Proving the ground-state spin of a square pyramid as the repulsion varies

The five sites have one orbital each, and the eight bonds are 1–2–3–4–5, 1–4, 1–5, 2–5 and 3–5. The Hamiltonian is H = −t Σ hᵢⱼ + U Σ nᵢ↑nᵢ↓, where hᵢⱼ = Σσ (c†ᵢσ cⱼσ + h.c.) hops along a bond. Here t = 1, so energies are in units of t.

E(S) is the finite model's lowest energy with six electrons and total spin S. Which spin is lowest at each point of 4 ≤ U ≤ 24?

Lower bounds are rounded down, intervals where the spin is proved are rounded inwards, and those that contain a crossing outwards. Percentages come from the printed intervals.

The one-electron levels are −3.236, 0 (twice), 1.236 and 2, so six free electrons close a shell below a gap of 1.236. Values on a grid prove nothing in between, but each E is a minimum of functions linear in U, and so is concave. It therefore lies above the chord through any two lower bounds, between their points, and below the straight line ⟨H(U)⟩ of any one trial state, whose slope is that state's number of doubly occupied sites. The lower bounds below come from verified Cholesky factorizations (the numbers of multiplets are 50 for S = 0, 45 for S = 1 and five for S = 2; 0.2 s in all), and the lines from the lowest state at each point, rounded upwards.

U | E(0) ≥ | line above E(0) | E(1) ≥ | line above E(1) | E(2) ≥ | line above E(2)
4 | −0.0927 | −5.3054 + 1.3032U | 0.1242 | −4.5865 + 1.1777U | 0.7639 | −3.236 + 1.0001U
6 | 2.3548 | −4.6208 + 1.1627U | 2.3988 | −4.2319 + 1.1052U | 2.7639 | −3.236 + 1.0001U
7 | 3.4970 | −4.3724 + 1.1243U | 3.4925 | −4.091 + 1.0834U | 3.7639 | −3.236 + 1.0001U
8 | 4.6071 | −4.1727 + 1.0975U | 4.5674 | −3.9714 + 1.0674U | 4.7639 | −3.236 + 1.0001U
12 | 8.8735 | −3.6708 + 1.0454U | 8.7577 | −3.6429 + 1.0334U | 8.7639 | −3.236 + 1.0001U
12.3 | 9.1868 | −3.6453 + 1.0433U | 9.0675 | −3.6251 + 1.032U | 9.0639 | −3.236 + 1.0001U
24 | 21.1508 | −3.1315 + 1.0118U | 20.9664 | −3.2494 + 1.009U | 20.7639 | −3.236 + 1.0001U

The lines above E(1) from U = 8 and 12 meet at U ≈ 9.66176, at a height of 6.3416. The nearest rival chord, under E(0), is at 6.3795 there and clears both ends too, so S = 1 on that whole interval. Between U = 6 and 7, the chord under E(1) minus the line −4.6208 + 1.1627U above E(0) goes from 0.0434 to −0.0256, which gives S = 0 from 6 up to 6.628. Between U = 12 and 12.3, the chord under E(2) minus the line −3.6429 + 1.0334U above E(1) goes from 0.0060 to −0.00402, which gives S = 1 from 12 up to 12.17. Between U = 12.3 and 12, the chord under E(1) minus the line −3.236 + 1.0001U above E(2) goes from 0.00227 to −0.0075, which gives S = 2 from 12.3 down to 12.24. The points were chosen one at a time, each near the middle of a long stretch that was still open. Using every interval's chords and the lines from its two ends, they decide this much:

point added | proved | share of the range left open
4 and 24 | S = 0 on (4, 4.83); S = 2 on (19.24, 24) | 72%
12 | S = 0 on (4, 4.96); S = 1 on (10.68, 12.17); S = 2 on (12.44, 24) | 30%
8 | S = 0 on (4, 5.12); S = 1 on (7.64, 12.17); S = 2 on (12.44, 24) | 14%
6 | S = 0 on (4, 6.55); S = 1 on (7.34, 12.17); S = 2 on (12.44, 24) | 5.3%
7 | S = 0 on (4, 6.83); S = 1 on (6.93, 12.17); S = 2 on (12.44, 24) | 1.9%
12.3 | S = 0 on (4, 6.83); S = 1 on (6.93, 12.17); S = 2 on (12.24, 24) | 0.85%

The singlet and the triplet cross somewhere in 6.83 ≤ U ≤ 6.93. At U = 7 their lines' slopes are 1.1243 and 1.0834, so raising U favours the triplet. The triplet and the quintet cross somewhere in 12.17 ≤ U ≤ 12.24. At U = 12.3 their lines' slopes are 1.032 and 1.0001, so raising U favours the quintet.